Solvable potentials from below for a three-term power-law potential in three dimensions

(a) A particle in three dimensions has H = −∇² + V with V = 4r⁴ + 2r² + 1/r (ħ²/2m = 1). E₀ < E₁ < … are its levels among radial states. Bound the first levels from below, each by its own solvable potential, and enclose the spacing E₁ − E₀.
(b) As in (a), with V = 4r⁴ + 9r² + 1/r.

Bounds are rounded outwards (lower ones down, upper ones up). Percentages and bounds on E₁ − E₀ come from the rounded numbers as printed.

(a) Here ∇²ψ = ψ″ + 2ψ′/r, with weight r².

By the min–max principle, V ≥ V₀ + C everywhere puts each level at least C above the matching level of V₀. The best V₀ can differ for each n.

Level n = 0. The harmonic potential V₀ = 25r²/4 has levels eₙ = (5/2)(4n + 3). Since
  r(V − V₀) = 4r⁵ − 17r³/4 + 1 = (r − 4/5)²(4r³ + 32r²/5 + 343r/100 + 174/125) + 4r/125 + 341/3125 ≥ 0
min–max gives E₀ ≥ 15/2.

Level n = 1. The harmonic potential V₀ = 9r² has levels eₙ = 3(4n + 3). Since
  r(V − V₀ + 11/5) = 4r⁵ − 7r³ + 11r/5 + 1 = r(r − 1)²(4r² + 8r + 5) + 2(r − 7/10)² + 1/50 ≥ 0
min–max gives E₁ ≥ 21 − 11/5 = 94/5.

Level n = 2. The harmonic potential V₀ = 16r² has levels eₙ = 4(4n + 3). Since
  r(V − V₀ + 23/2) = 4r⁵ − 14r³ + 23r/2 + 1 = (r − 4/3)²(4r³ + 32r²/3 + 22r/3 + 23/48) + (49/432)(r − 8/7)² ≥ 0
min–max gives E₂ ≥ 44 − 23/2 = 65/2.

Upper bounds. The eigenvalues of H on any two-dimensional subspace, its Ritz values, lie above E₀ and E₁ in turn. Take φ = r² e^(−5r) and the orthogonal χ = (r − 7/10)φ. Matrix elements are taken as (g, Hh) = ∫(g′h′ + Vgh). Averaging over the normalized φ², ⟨rⁿ⁺¹⟩/⟨rⁿ⟩ = (n + 7)/10, so ⟨1/r²⟩ = 10/3, ⟨1/r⟩ = 5/3, ⟨r⟩ = 7/10, ⟨r²⟩ = 14/25, ⟨r³⟩ = 63/125, ⟨r⁴⟩ = 63/125, ⟨r⁵⟩ = 693/1250 and ⟨r⁶⟩ = 2079/3125. Then
  (φ, Hφ) = ⟨4r⁴ + 2r² + 25 − 19/r + 4/r²⟩ = 252/125 + 28/25 + 25 − 95/3 + 40/3 = 3676/375
  (φ, Hχ) = ⟨4r⁵ − 14r⁴/5 + 2r³ − 7r²/5 + 25r − 83/2 + 193/(10r) − 14/(5r²)⟩ = 1386/625 − 882/625 + 126/125 − 98/125 + 35/2 − 83/2 + 193/6 − 28/3 = −511/3750
  (χ, Hχ) = ⟨4r⁶ − 28r⁵/5 + 99r⁴/25 − 14r³/5 + 1299r²/50 − 64r + 1097/20 − 1771/(100r) + 49/(25r²)⟩ = 8316/3125 − 9702/3125 + 6237/3125 − 882/625 + 9093/625 − 224/5 + 1097/20 − 1771/60 + 98/15 = 16468/9375
  ‖χ‖² = ⟨r² − 7r/5 + 49/100⟩ = 14/25 − 49/50 + 49/100 = 7/100
The Ritz values solve (E − 3676/375)(E − 65872/2625) = 37303/140625, so E₀ ≤ 45802/2625 − √((1338/175)² + 37303/140625) < 9.8 and E₁ ≤ 45802/2625 + √((1338/175)² + 37303/140625) < 25.2.

So 7.5 ≤ E₀ ≤ 9.8 and 18.8 ≤ E₁ ≤ 25.2, which gives 9.0 ≤ E₁ − E₀ ≤ 17.7. Numerically (not certified) the levels are 8.93, 22.21 and 38.08, so the lower bounds 7.5, 18.8 and 32.5 miss by 11%, 26% and 42% of the first spacing.

(b) Level n = 0. The harmonic potential V₀ = 49r²/4 has levels eₙ = (7/2)(4n + 3). Since
  r(V − V₀ − 3/4) = 4r⁵ − 13r³/4 − 3r/4 + 1 = (r − 3/4)²(4r³ + 6r² + 7r/2 + 111/64) + (9/64)(r − 5/12)² ≥ 0
min–max gives E₀ ≥ 21/2 + 3/4 = 45/4.

Level n = 1. The harmonic potential V₀ = 16r² has levels eₙ = 4(4n + 3). Since
  r(V − V₀ + 11/5) = 4r⁵ − 7r³ + 11r/5 + 1 = r(r − 1)²(4r² + 8r + 5) + 2(r − 7/10)² + 1/50 ≥ 0
min–max gives E₁ ≥ 28 − 11/5 = 129/5.

Level n = 2. The harmonic potential V₀ = 81r²/4 has levels eₙ = (9/2)(4n + 3). Since
  r(V − V₀ + 43/6) = 4r⁵ − 45r³/4 + 43r/6 + 1 = (r − 6/5)²(4r³ + 48r²/5 + 603r/100 + 81/125) + 29r/750 + 209/3125 ≥ 0
min–max gives E₂ ≥ 99/2 − 43/6 = 127/3.

Upper bounds. Take φ = r² e^(−6r) and the orthogonal χ = (r − 7/12)φ. Averaging over the normalized φ², ⟨rⁿ⁺¹⟩/⟨rⁿ⟩ = (n + 7)/12, so ⟨1/r²⟩ = 24/5, ⟨1/r⟩ = 2, ⟨r⟩ = 7/12, ⟨r²⟩ = 7/18, ⟨r³⟩ = 7/24, ⟨r⁴⟩ = 35/144, ⟨r⁵⟩ = 385/1728 and ⟨r⁶⟩ = 385/1728. Then
  (φ, Hφ) = ⟨4r⁴ + 9r² + 36 − 23/r + 4/r²⟩ = 35/36 + 7/2 + 36 − 46 + 96/5 = 2461/180
  (φ, Hχ) = ⟨4r⁵ − 7r⁴/3 + 9r³ − 21r²/4 + 36r − 50 + 233/(12r) − 7/(3r²)⟩ = 385/432 − 245/432 + 21/8 − 49/24 + 21 − 50 + 233/6 − 56/5 = −62/135
  (χ, Hχ) = ⟨4r⁶ − 14r⁵/3 + 373r⁴/36 − 21r³/2 + 625r²/16 − 77r + 661/12 − 2135/(144r) + 49/(36r²)⟩ = 385/432 − 2695/2592 + 13055/5184 − 49/16 + 4375/288 − 539/12 + 661/12 − 2135/72 + 98/15 = 4451/2880
  ‖χ‖² = ⟨r² − 7r/6 + 49/144⟩ = 7/18 − 49/72 + 49/144 = 7/144
The Ritz values solve (E − 2461/180)(E − 4451/140) = 61504/14175, so E₀ ≤ 28643/1260 − √((2854/315)² + 61504/14175) < 13.5 and E₁ ≤ 28643/1260 + √((2854/315)² + 61504/14175) < 32.1.

So 11.2 ≤ E₀ ≤ 13.5 and 25.8 ≤ E₁ ≤ 32.1, which gives 12.3 ≤ E₁ − E₀ ≤ 20.9. Numerically (not certified) the levels are 12.37, 28.41 and 46.62, so the lower bounds 11.2, 25.8 and 42.3 miss by 7.3%, 16% and 27% of the first spacing.